Cutting a C₁₃H₁₃ radical with one hexagon into fragments: lower bounds in the Hubbard model

The molecule is C₁₃H₁₃, with the SMILES [CH2]C(=C)C=CC1=CC(=C)C=CC1=C. Its 13 carbons, numbered in that order, have one π orbital each, and the 13 bonds are 1–2–3, 4–5–6–7–8–9, 10–11–12–13, 2–4, 6–12 and 8–10. The Hamiltonian is H = −t Σ hᵢⱼ + U Σ nᵢ↑nᵢ↓, where hᵢⱼ = Σσ (c†ᵢσ cⱼσ + h.c.) hops along a bond. Here t = 1 and U = 8, so energies are in units of t.

We bound E₀, the lowest energy of this finite lattice model with 13 π electrons, using interacting pieces of at most six atoms.

Bounds are rounded outwards (lower ones down, upper ones up, after a tiny safety margin that can shift even round values). Gaps and percentages come from the printed numbers.

From above, the best determinant found gives −3.184 and a matrix-product state of bond dimension 200 gives E₀ ≤ −4.131, with a hopping energy of −7.83. For a lower bound, put xᵢ = nᵢ − 1 and qᵢ = xᵢ²/2. Since Σxᵢ = 0, the on-site terms equal 8Σqᵢ. If H is cut into pieces, E₀ is at least the sum of their lowest eigenvalues, each taken over all electron numbers N and spins S (Anderson's bound).

Start with the stars (an atom and its neighbours). A piece that lies inside a larger one is dropped. Each term is shared equally among those of the nine pieces that contain it. Like pieces share a row.

piece | how many | N, S | energy ≥
−(h₁₂ + h₂₃) − (1/2)h₂₄ + 8(q₁ + q₃) + 4q₂ + (8/3)q₄ | 1 | 4, 1 | −1.00372
−(1/2)(h₂₄ + h₄₅) + 4q₂ + (8/3)(q₄ + q₅) | 1 | 3, 1/2 | −0.45751
−(1/2)(h₄₅ + h₅₆) + (8/3)(q₄ + q₅) + 2q₆ | 2 | 3, 1/2 | −0.52816
−(1/2)(h₅₆ + h₆₇ + h₆,₁₂) + (8/3)(q₅ + q₇ + q₁₂) + 2q₆ | 1 | 4, 1 | −0.72401
−(1/2)(h₆,₁₂ + h₁₁,₁₂) − h₁₂,₁₃ + 2q₆ + (8/3)(q₁₁ + q₁₂) + 8q₁₃ | 1 | 4, 1 | −0.92373
−(1/2)(h₇₈ + h₈,₁₀) − h₈₉ + (8/3)(q₇ + q₈ + q₁₀) + 8q₉ | 1 | 4, 1 | −0.90518
−(1/2)(h₈,₁₀ + h₁₀,₁₁) + (8/3)(q₈ + q₁₀ + q₁₁) | 2 | 3, 1/2 | −0.49876

So E₀ ≥ −1.00372 − 0.45751 − 2×0.52816 − 0.72401 − 0.92373 − 0.90518 − 2×0.49876 = −6.06799. The pieces' ground states disagree: ⟨h₈,₁₀⟩ is 0.59 in {7, 8, 9, 10} but 0.89 in {8, 10, 11} (the symmetry-averaged trial state has 0.47), and ⟨q₆⟩ is 0.032 in {6, 11, 12, 13} but 0.102 in {5, 6, 7, 12} (the trial state has 0.048). Moving a little of a term to the piece where it contributes the higher energy raises the sum.

The next table tunes the shares, then adds a free-electron piece that spans the whole graph (its minimum is −Σ|one-electron levels|), and then lets overlapping pieces trade terms Sᵢ·Sⱼ, xᵢxⱼ and longer hops that cancel in the sum. A linking piece is a bond that those rings miss, with its neighbours if that makes at most six.

pieces | how many | atoms in each | equal | tuned | free piece | trades | gap/hopping energy | seconds
bonds | 13 | 2 | −11.015 | −10.770 | −10.166 | −10.166 | 77% | 0.7
stars | 9 | 3–4 | −6.068 | −4.798 | −4.798 | −4.766 | 8.1% | 1.2
connected triples | 17 | 3 | −6.935 | −5.906 | −5.906 | −5.800 | 21% | 1.8
hexagons with linking pieces | 6 | 4–6 | −5.819 | −4.529 | −4.529 | −4.434 | 3.9% | 6.5
connected sets of four | 22 | 4 | −6.502 | −4.690 | −4.690 | −4.531 | 5.1% | 9.5
bonds with all their neighbours | 9 | 4–6 | −5.751 | −4.431 | −4.431 | −4.372 | 3.1% | 12

For the bonds with all their neighbours, the three steps remove 81%, 0% and 4% of the equal shares' gap.

Here is a whole certificate on the bonds with all their neighbours, with the shares from the column “tuned” rounded. A piece's slack is its mean in the trial state less its bound.

piece | copies | N, S | energy ≥ | slack
−(h₁₂ + h₂₃ + h₂₄) − 0.46h₄₅ + 8(q₁ + q₂ + q₃) + 7.34q₄ − 0.25q₅ | 1 | 5, 1/2 | −1.140 | 0.026
0.02(q₄ + q₅) | 1 | 2, 0 or 2, 1 | −0.001 | 0.002
−0.54h₄₅ − 0.93h₅₆ − 0.53h₆₇ − 0.39h₆,₁₂ + 0.64q₄ + 8.14q₅ + 7.06q₆ + 1.2q₇ − 0.06q₁₂ | 1 | 4, 0 or 6, 0 | −0.818 | 0.110
−0.06(h₅₆ + h₆,₁₂) − 0.12h₆₇ − 0.05h₇₈ + 0.08q₅ + 0.93(q₆ + q₇) − 0.01q₈ + 0.05q₁₂ | 1 | 5, 1/2 | −0.100 | 0.017
−0.01h₅₆ − 0.02(h₆₇ + h₁₁,₁₂) − 0.03h₆,₁₂ − 0.04h₁₂,₁₃ + 0.01q₅ + 0.24q₆ + 0.02q₇ + 0.27q₁₂ + 0.3q₁₃ | 1 | 6, 0 | −0.044 | 0.004
−0.33h₆₇ − 0.66h₇₈ − 0.52h₈₉ − 0.29h₈,₁₀ − 0.15q₆ + 5.91q₇ + 3.96q₈ + 4.19q₉ + 0.37q₁₀ | 1 | 5, 1/2 | −0.620 | 0.050
−0.52(h₆,₁₂ + h₁₀,₁₁) − 0.98h₁₁,₁₂ − 0.96h₁₂,₁₃ − 0.08q₆ + 0.5q₁₀ + 7.48q₁₁ + 7.74q₁₂ + 7.7q₁₃ | 1 | 5, 1/2 | −1.033 | 0.052
−0.29h₇₈ − 0.48(h₈₉ + h₁₀,₁₁) − 0.71h₈,₁₀ − 0.06q₇ + 4.05q₈ + 3.81q₉ + 7.1q₁₀ + 0.49q₁₁ | 1 | 4, 0 or 6, 0 | −0.686 | 0.047
0.03(q₁₀ + q₁₁) | 1 | 2, 0 or 2, 1 | −0.001 | 0.003

So E₀ ≥ −1.140 − 0.001 − 0.818 − 0.100 − 0.044 − 0.620 − 1.033 − 0.686 − 0.001 = −4.443. The slacks add up to 0.311, which is this certificate's gap up to rounding, and 35% of that lies in the piece on {4, 5, 6, 7, 12}. The best entry in the table of all the cuts gives −4.372 ≤ E₀ ≤ −4.131.